Order of two Bloch levels at Γ in an oblique lattice with plane group p2

A particle in the infinite continuum has H = −∇² + V, with

V = −0.2 C₁ − 0.1 C₂ − 0.05 C₃
C₁ = cos x
C₂ = cos y
C₃ = cos(x + y)

The coordinates are the phases bᵢ·r of the cell's reciprocal basis, so ∇² = ∂x² + 0.5∂x∂y + 1.5∂y², with energies in units of ħ²b₁²/2m. Reciprocal vectors G = (h, j) have integer entries, and |G|² = h² + 0.5hj + 1.5j².

At Bloch vector k = (0, 0), sector A is odd under (x, y) → (−x, −y). Sector B is even under (−x, −y). Bound their lowest levels, E_A and E_B, and Δ = E_B − E_A.

Bounds are rounded outwards (lower ones down, upper ones up). Percentages, and bounds on Δ for this V, come from the printed numbers.

Term by term, V ≥ v = −(0.2×1 + 0.1×1 + 0.05×1) = −0.35.

Sector A has symmetrized waves of kinetic energy 1, 1.5, 2, …, of which nine are needed.

function | kinetic energy t | mean square
f₁ = sin x | 1 | 1/2
f₂ = sin y | 1.5 | 1/2
f₃ = sin(x − y) | 2 | 1/2
f₄ = sin(x + y) | 3 | 1/2
f₅ = sin 2x | 4 | 1/2
f₆ = sin(2x − y) | 4.5 | 1/2
f₇ = sin(2x + y) | 6.5 | 1/2
f₈ = sin 3x | 9 | 1/2
f₉ = sin(3x + y) | 12 | 1/2

C₁f₁ = (1/2) f₅
C₂f₁ = (1/2) f₃ + (1/2) f₄
C₃f₁ = −(1/2) f₂ + (1/2) f₇
Vf₁ = 0.025 f₂ − 0.05 f₃ − 0.05 f₄ − 0.1 f₅ − 0.025 f₇
C₁f₅ = (1/2) f₁ + (1/2) f₈
C₂f₅ = (1/2) f₆ + (1/2) f₇
C₃f₅ = (1/2) f₃ + (1/2) f₉
Vf₅ = −0.1 f₁ − 0.025 f₃ − 0.05 f₆ − 0.05 f₇ − 0.1 f₈ − 0.025 f₉

So f₁ has energy θ = 1, and squared couplings (after normalization) w₂ = 0.025² = 0.000625, w₃ = 0.05² = 0.0025, w₄ = 0.05² = 0.0025, w₅ = 0.1² = 0.01 and w₇ = 0.025² = 0.000625. Orthogonal to f₁ and f₅, H ≥ t + v ≥ 1.5 − 0.35 = 1.15. So E = 0.9872 is a lower bound if the Schur complement of H − E on f₁ and f₅ is nonnegative. Each other function lowers that by at most the product of its couplings over t + v − E, which leaves 1/2 × [[a, b], [b, c]], with
a = 0.0128 − 0.000625/0.1628 − 0.0025/0.6628 − 0.0025/1.6628 − 0.000625/5.1628 ≥ 0.00356
c = 3.0128 − 0.000625/0.6628 − 0.0025/3.1628 − 0.0025/5.1628 − 0.01/7.6628 − 0.000625/10.6628 ≥ 3.00921
|b| = |−0.1 − 0.00125/0.6628 − 0.00125/5.1628| ≤ 0.10213
As a > 0 and ac ≥ b², E_A ≥ 0.9872. From above, f₁ + u f₅ has energy (1 − 0.2 u + 4 u²)/(1 + u²), and u = 0.033 gives E_A ≤ 0.9967.

Sector B starts at t = 0, 1, 1.5, …, of which seven are needed.

function | t | mean square
g₁ = 1 | 0 | 1
g₂ = cos x | 1 | 1/2
g₃ = cos y | 1.5 | 1/2
g₄ = cos(x − y) | 2 | 1/2
g₅ = cos(x + y) | 3 | 1/2
g₆ = cos 2x | 4 | 1/2
g₇ = cos(2x + y) | 6.5 | 1/2

C₁g₁ = g₂
C₂g₁ = g₃
C₃g₁ = g₅
Vg₁ = −0.2 g₂ − 0.1 g₃ − 0.05 g₅
C₁g₂ = (1/2) g₁ + (1/2) g₆
C₂g₂ = (1/2) g₄ + (1/2) g₅
C₃g₂ = (1/2) g₃ + (1/2) g₇
Vg₂ = −0.1 g₁ − 0.025 g₃ − 0.05 g₄ − 0.05 g₅ − 0.1 g₆ − 0.025 g₇

Here θ = 0, and w₂ = 0.2²/2 = 0.02, w₃ = 0.1²/2 = 0.005 and w₅ = 0.05²/2 = 0.00125. Keeping g₁ and g₂, with E = −0.025 below 1.5 − 0.35:
a = 0.025 − 0.005/1.175 − 0.00125/2.675 ≥ 0.02027
c = 0.5125 − 0.0003125/1.175 − 0.00125/1.675 − 0.00125/2.675 − 0.005/3.675 − 0.0003125/6.175 ≥ 0.5096
|b| = |−0.1 − 0.00125/1.175 − 0.00125/2.675| ≤ 0.10154
As a > 0 and ac ≥ b², E_B ≥ −0.025. From above, g₁ + u g₂ has energy (−0.2 u + 0.5 u²)/(1 + 0.5 u²), and u = 0.2 gives E_B ≤ −0.0196.

So far −1.0217 ≤ Δ ≤ −1.0068, which already puts B lower. Now let P project on a sector's n functions of least kinetic energy, listed above or not. Ritz's upper bound ignores the rest. Schur's lower bound keeps the couplings to them, but lowers V to −0.35 among them. Aronszajn's lowers W = V + 0.35 ≥ 0 to WP(PWP)⁻¹PW, and also bounds the second level, which Temple's inequality needs.

sector | n | Ritz (upper) | Schur | Aronszajn | Temple | (upper − best lower)/splitting | time
A | 1 | 1.000 | 0.987 | 0.987 | 0.895 | 1.3% | 3 ms
A | 3 | 0.9957 | 0.9905 | 0.9906 | 0.9688 | 0.50% | 3 ms
A | 8 | 0.99132 | 0.99114 | 0.99115 | 0.98957 | 0.017% | 3 ms
A | 18 | 0.99115975 | 0.99115974 | 0.99115974 | 0.99115969 | 9.9×10⁻⁷% | 3 ms
B | 1 | 0.000 | −0.034 | −0.032 | −0.036 | 3.2% | 3 ms
B | 3 | −0.02316 | −0.02412 | −0.02409 | −0.02561 | 0.092% | 2 ms
B | 7 | −0.0240017 | −0.0240080 | −0.0240079 | −0.0240389 | 0.00061% | 3 ms

Hence −1.01516765 ≤ Δ ≤ −1.01516144, and B is lower. Among all the levels at this k (uncertified), E_A is band 2 and E_B is band 1.

First-order perturbation theory gives Δ = −1. Second order gives 1 − 0.000625/0.5 − 0.0025/1 − 0.0025/2 − 0.01/3 − 0.000625/5.5 ≈ 0.991553 for A, which is provably too high, by about 0.039% of |Δ|. For B it gives 0 − 0.02/1 − 0.005/1.5 − 0.00125/3 ≈ −0.023750, which is provably too high, by about 0.025% of |Δ|.

With λV in place of V, the two unrounded second-order sums predict Δ ≈ −1 − 0.0153 λ².

λ | predicted | certified Δ
−1 | −1.02 | [−1.02, −1.01]
0.25 | −1.00 | [−1.01, −1.00]
0.5 | −1.00 | [−1.01, −1.00]
1 | −1.02 | [−1.02, −1.01]
2 | −1.06 | [−1.06, −1.05]
4 | −1.24 | [−1.19, −1.18]